A particle in a nonomino with one partition

A B C
D E F
G H I

A to I are unit squares. A wall of zero thickness stands between E and H. Bound the lowest eigenvalue λ of the continuum −∇² in the lettered region, with ψ = 0 on its walls. How much does λ rise when one square is removed?

Bounds, including those on each rise, are rounded outwards (lower ones down, upper ones up). Gaps and rises come from the printed bounds.

Enlarging the region lowers λ, so the enclosing 3×3 box gives λ ≥ π²(1/9 + 1/9) ≥ 2.193. Rounding it into a disc of the same area 9 also lowers it (Faber–Krahn), so λ ≥ 2.4048²π/9 ≥ 2.018. Along a wall-to-wall chord of length ℓ, the kinetic energy is at least π²/ℓ² per unit probability. Summed over the axis-parallel chords through a point, 1/ℓ² is 1/9 + 1/9 = 2/9 in A, C, D, F, G and I; 1/9 + 1/4 = 13/36 in B and E; 1/9 + 1 = 10/9 in H. So λ ≥ 2π²/9 ≥ 2.193.

The inscribed 3×2 rectangle ABCDEF gives λ ≤ 13π²/36 ≤ 3.565. A better trial state mixes the normalized ground states of three rectangles, each extended by zero: u₁ on ABCDEF (3×2, level 3.565), u₂ on ADG (1×3, level 10.97) and u₃ on CFI (1×3, level 10.97). Where they overlap, (∫uᵢuⱼ, ∫∇uᵢ·∇uⱼ) is (0.290, 0.637) for u₁u₂ and u₁u₃. These are rounded to the safe side, and ψ = 50u₁ + 3u₂ + 3u₃ has ∫ψ² ≥ 2692 and ∫|∇ψ|² ≤ 9492.16, so λ ≤ 3.527.

Hersch's method gives each shared edge its own number p, and adds p∫ψ² over that edge to the energy on one side and −p∫ψ² on the other, which changes nothing in total. Each square then separates into intervals with these Robin coefficients at their ends (∞ at walls), and λ is at least the lowest square's level. The table gives each interval's two coefficients and its ground state, with rounded constants and coordinates measured within the square, and adds up the exact levels, each rounded down.

square | x ends: ground state | y ends: ground state | level ≥
A | (∞, −0.64): sin(1.00x) | (−0.12, ∞): sin(1.49(1−y)) | 1.00 + 2.22 = 3.22
B | (0.64, 0.64): cos(1.07x − 0.54) | (−0.19, ∞): sin(1.44(1−y)) | 1.15 + 2.07 = 3.22
C | (−0.64, ∞): sin(1.00(1−x)) | (−0.12, ∞): sin(1.49(1−y)) | 1.00 + 2.22 = 3.22
D | (∞, −0.21): sin(1.42x) | (1.64, 0.12): sin(1.09y + 0.59) | 2.02 + 1.19 = 3.21
E | (0.21, 0.21): cos(0.637x − 0.32) | (∞, 0.19): sin(1.68y) | 0.40 + 2.83 = 3.23
F | (−0.21, ∞): sin(1.42(1−x)) | (1.64, 0.12): sin(1.09y + 0.59) | 2.02 + 1.19 = 3.21
G | (∞, 2.21): sin(2.33x) | (∞, −1.64): sinh(1.48y) | 5.42 − 2.19 = 3.23
H | (−2.21, −2.21): cosh(2.57x − 1.3) | (∞, ∞): sin(πy) | −6.63 + 9.86 = 3.23
I | (2.21, ∞): sin(2.33(1−x)) | (∞, −1.64): sinh(1.48y) | 5.42 − 2.19 = 3.23

Hence λ ≥ 3.21, set by D and F. Subdividing tightens this. Each row below uses the optimal p on its grid for the lower bound, and Rayleigh–Ritz with piecewise biquadratic functions for the upper one. Graded parts grow as 1:3:5:… from both ends.

parts per side | numbers p | functions | lower | upper | gap/upper | time
1 | 11 | 22 | 3.22 | 3.45 | 6.7% | 8 ms
2 equal | 58 | 116 | 3.28 | 3.41 | 3.8% | 10 ms
4 equal | 260 | 520 | 3.328 | 3.390 | 1.8% | 30 ms
8 equal | 1096 | 2192 | 3.352 | 3.384 | 0.95% | 0.1 s
8 graded | 1096 | 2192 | 3.365 | 3.380 | 0.44% | 0.1 s
16 graded | 4496 | 8992 | 3.3739 | 3.3782 | 0.13% | 0.5 s

The certificate's 3.21 closes 86% of the gap between the chords' 2.193 and the upper bound 3.3782.

Removing a square can only raise λ. The same method encloses the new level, here for five of the squares, favouring the well-occupied ones, beside the (uncertified) probability that each held before. Rises are measured from [3.3739, 3.3782].

removed | probability | lower | upper | rise
A | 9.0% | 4.406 | 4.421 | 30% to 32%
B | 27% | 7.088 | 7.149 | 109% to 112%
D | 12% | 4.448 | 4.461 | 31% to 33%
E | 30% | 8.579 | 8.610 | 153% to 156%
H | 0.1% | 3.405 | 3.409 | 0.79% to 1.1%